Casimir bounds for Fe₈ as a sulfide-bridged trigonal prism with both ends capped

Sites 1, 2, 3, 4, 8 are Fe³⁺ (s = 5/2); sites 5, 6, 7 are Fe²⁺ (s = 2). H = Σ J Sᵢ·Sⱼ over 15 bonds (model values, cm⁻¹):
J = 400 on 2–3, 2–4, 3–4
J = 200 on 1–2, 1–3, 1–4
J = 150 on 2–5, 3–6, 4–7, 5–6, 5–7, 5–8, 6–7, 6–8, 7–8
Bound E₀, the lowest of its 972,000 energies, by splitting H into solvable pieces.

Bounds, including those in the coupled state's steps, are rounded outwards (lower ones down, upper ones up). Gaps, the slack and its shares come from the printed numbers.

If H is a sum of pieces, E₀ is at least the sum of their lowest eigenvalues. S(A) sums the spins on the sites A, so S(A)² = Σ s(s+1) + 2Σ Sᵢ·Sⱼ. Two such spins of sizes a and b, coupled to c (written a ⊗ b → c), have S(A)·S(B) = [c(c+1) − a(a+1) − b(b+1)]/2. Images are under the 6 symmetries generated by (3 4)(6 7) and (2 3)(5 6).

Minimizing each bond, E₀ ≥ −3×200×(5/2)×(5/2 + 1) − 3×400×(5/2)×(5/2 + 1) − 6×150×2×(5/2 + 1) − 3×150×2×(2 + 1) = −24750. That would need S₂·S(1,3,4,5) = −3×8.75 − 7 = −33.25, below its minimum −26.25.

A star is a site with some of its neighbours. A linear program shares the couplings among stars:
  150 S₂·S(1,3,4,5) ≥ −150×(5/2)×(19/2 + 1) = −3937.5; likewise S₃·S(1,2,4,6) and S₄·S(1,2,3,7)
  50 S₂·S(1,3,4) ≥ −50×(5/2)×(15/2 + 1) = −1062.5; likewise S₃·S(1,2,4) and S₄·S(1,2,3)
  75 S₅·S(6,7,8) ≥ −75×2×(13/2 + 1) = −1125; likewise S₆·S(5,7,8) and S₇·S(5,6,8)
  75 S₈·S(5,6,7) ≥ −75×(5/2)×(6 + 1) = −1312.5
Pairs in several pieces get their full J: 150 + 50 = 200 on 1–2; 2×150 + 2×50 = 400 on 2–3; 2×75 = 150 on 5–6, 5–8 (and pairs equivalent by symmetry). So E₀ ≥ −3×3937.5 − 3×1062.5 − 3×1125 − 1312.5 = −19687.5. No weights do better: ⟨Sᵢ·Sⱼ⟩ = −6.25 on 1–2, 1–3, 1–4; −7.5 on 2–3, 2–4, 3–4; −5 on 2–5, 3–6, 4–7; −55/12 on 5–6, 5–7, 6–7; −35/6 on 5–8, 6–8, 7–8 obeys all such inequalities at this energy. But it makes S(1,2,3,4)² = 35 + 2×(−3×6.25 − 3×7.5) = −47.5, below its minimum 0.

Adding triangles and tetrahedra:
  100 S(1,2,3,4)² ≥ 0
  75 S(5,6,7,8)² ≥ 75×(1/2)×(3/2) = 56.25
  100 S(2,3,4)² ≥ 100×(1/2)×(3/2) = 75
  150 S₂·S₅ ≥ −150×2×(5/2 + 1) = −1050; likewise S₃·S₆ and S₄·S₇
Pairs in several pieces get their full J: 2×200 = 400 on 2–3 (and pairs equivalent by symmetry). Subtract the squares' s(s+1) terms, 775×8.75 + 225×6 = 8131.25. So E₀ ≥ 56.25 + 75 − 3×1050 − 8131.25 = −11150. Bicliques such as S(1,2)·S(3,4) gain nothing.

S(A)², S(B)² and S(A)·S(B) commute, so mixed pieces are solvable too, bonded or not:
  42 S₂·S(1,3,4,5) + 9.5 S(1,3,4,5)² is least at 5/2 ⊗ 11/2 → 3: 42×(−16.25) + 9.5×35.75 = −342.875 [3 images]
  62 S₅·S(2,6,7,8) + 11 S(2,6,7,8)² is least at 2 ⊗ 5 → 3: 62×(−12) + 11×30 = −414 [3 images]
  100 S₁·S(2,3,4) + 116.5 S(2,3,4)² is least at 5/2 ⊗ 3/2 → 1: 100×(−5.25) + 116.5×3.75 = −88.125
  22 S₂·S(3,4,5) + 5 S(3,4,5)² is least at 5/2 ⊗ 5 → 5/2: 22×(−15) + 5×30 = −180 [3 images]
  −22 S₂·S(6,7,8) + 11 S(6,7,8)² is least at 5/2 ⊗ 5/2 → 5: −22×6.25 + 11×8.75 = −41.25 [3 images]
  −10 S(2,5)·S(6,7) + 12 S(2,5)² + S(6,7)² is least at 3/2 ⊗ 4 → 11/2: −10×6 + 12×3.75 + 20 = 5 [3 images]
  −19 S₅·S(1,3,4) + 5 S(1,3,4)² is least at 2 ⊗ 7/2 → 11/2: −19×7 + 5×15.75 = −54.25 [3 images]
Pairs in several pieces get their full J: 100 + 42 + 2×19 + 2×10 = 200 on 1–2; 19 − 19 = 0 on 1–5; 233 + 2×42 + 2×22 + 19 + 2×10 = 400 on 2–3; 62 + 42 + 24 + 22 = 150 on 2–5; 22 + 19 + 10 − 10 − 19 − 22 = 0 on 2–6; 22 − 22 = 0 on 2–8; 2×62 + 2×22 + 2 − 2×10 = 150 on 5–6; 62 + 4×22 = 150 on 5–8 (and pairs equivalent by symmetry). Subtract the squares' s(s+1) terms, 645×8.75 + 217.5×6 = 6948.75. So E₀ ≥ −3×342.875 − 3×414 − 88.125 − 3×180 − 3×41.25 + 3×5 − 3×54.25 − 6948.75 = −10119.

Any state's mean energy bounds E₀ from above. A collinear state with 3, 4, 5, 8 down frustrates 1–2, 3–4, 5–8, 6–7 and gives −2×2500 − 2×1250 − 5×750 − 2×600 + 600 + 750 + 1250 + 2500 = −7350. In a coupled state Sᵢ acts as gᵢS(A) (projection theorem), with g = 1 at first. Joining A to B adds the energy K times the product S(A)·S(B), where K = Σ J gᵢgⱼ over the bonds between them:
  Align S(1,5) to 9/2: g = 4/9 for s = 2 and 5/9 for s = 5/2.
  Align S(4,6) to 9/2: g = 4/9 for s = 2 and 5/9 for s = 5/2.
  S(4,6) with S₇, 9/2 ⊗ 2 → 5/2: product (8.75 − 24.75 − 6)/2 = −11, K = 150×(5/9) + 150×(4/9) = 150, energy −1650; g scales by (24.75 − 11)/8.75 = 11/7 and −4/7.
  S₃ with S(4,6,7), 5/2 ⊗ 5/2 → 1: product (2 − 8.75 − 8.75)/2 = −7.75, K = 400×(55/63) + 150×(44/63) = 28600/63, energy < −3518.25; g scales by 1/2 and 1/2.
  S(1,5) with S₈, 9/2 ⊗ 5/2 → 2: product (6 − 24.75 − 8.75)/2 = −13.75, K = 150×(4/9) = 200/3, energy −2750/3; g scales by (24.75 − 13.75)/6 = 11/6 and −5/6.
  S(1,5,8) with S(3,4,6,7), 2 ⊗ 1 → 3: product (12 − 6 − 2)/2 = 2, K = 200×(1/2)×(55/54) + 200×(55/126)×(55/54) + 150×(22/63)×(22/27) + 150×(−2/7)×(22/27) + 150×(−5/6)×(22/63) + 150×(−5/6)×(−2/7) < 190.594, energy < 381.19; g scales by (6 + 2)/12 = 2/3 and 1/3.
  S(1,3…8) with S₂, 3 ⊗ 5/2 → 1/2: product (0.75 − 12 − 8.75)/2 = −10, K = 200×(55/81) + 400×(1/6) + 400×(55/378) + 150×(44/81) > 342.1516, energy < −3421.51.
So E₀ ≤ −1650 − 3518.25 − 2750/3 + 381.19 − 3421.51 < −9125.2, with S = 1/2.

method | certified E₀ | relative gap to −9468.3
15 bonds | ≥ −24750.0 | 161%
+ 74 stars | ≥ −19687.5 | 108%
+ 10 triangles and tetrahedra | ≥ −11150.0 | 18%
+ 9 bicliques | ≥ −11150.0 | 18%
19 pieces as above | ≥ −10119.0 | 6.9%
best mixed pieces found (0.2 s) | ≥ −10075.0 | 6.4%
SDP, ⟨O†O⟩ ≥ 0 for O linear in the spins (9 moments, <0.1 s) | ≥ −10891.3 | 15%
SDP, O quadratic (100 moments, 0.1 s) | ≥ −9692.7 | 2.4%
collinear | ≤ −7350.0 | 22%
coupled | ≤ −9125.2 | 3.6%
matrix-product state (80 multiplets kept, S = 1/2, 3 s) | ≤ −9468.3 | 0

Uncertified ⟨Sᵢ·Sⱼ⟩, averaged over images, in the matrix-product state (coupled state in brackets): −1.64 (−1.63) on 1–2, −3.51 (−3.30) on 2–3, −5.55 (−5.65) on 2–5, −1.78 (−1.60) on 5–6, −2.17 (−2.07) on 5–8. The last split's slack, −9468.3 + 10119 = 650.7, divides among its pieces by how far their means in that state (from unrounded correlations) exceed their minima:
piece | mean | minimum | share with images
100 S₁·S(2,3,4) + 116.5 S(2,3,4)² | 115 | −88.125 | 31%
−10 S(2,5)·S(6,7) + 12 S(2,5)² + S(6,7)² | 49 | 5 | 20%
42 S₂·S(1,3,4,5) + 9.5 S(1,3,4,5)² | −313 | −342.875 | 14%
22 S₂·S(3,4,5) + 5 S(3,4,5)² | −155 | −180 | 12%
−22 S₂·S(6,7,8) + 11 S(6,7,8)² | −21 | −41.25 | 9%
62 S₅·S(2,6,7,8) + 11 S(2,6,7,8)² | −395.5 | −414 | 9%
−19 S₅·S(1,3,4) + 5 S(1,3,4)² | −43 | −54.25 | 5%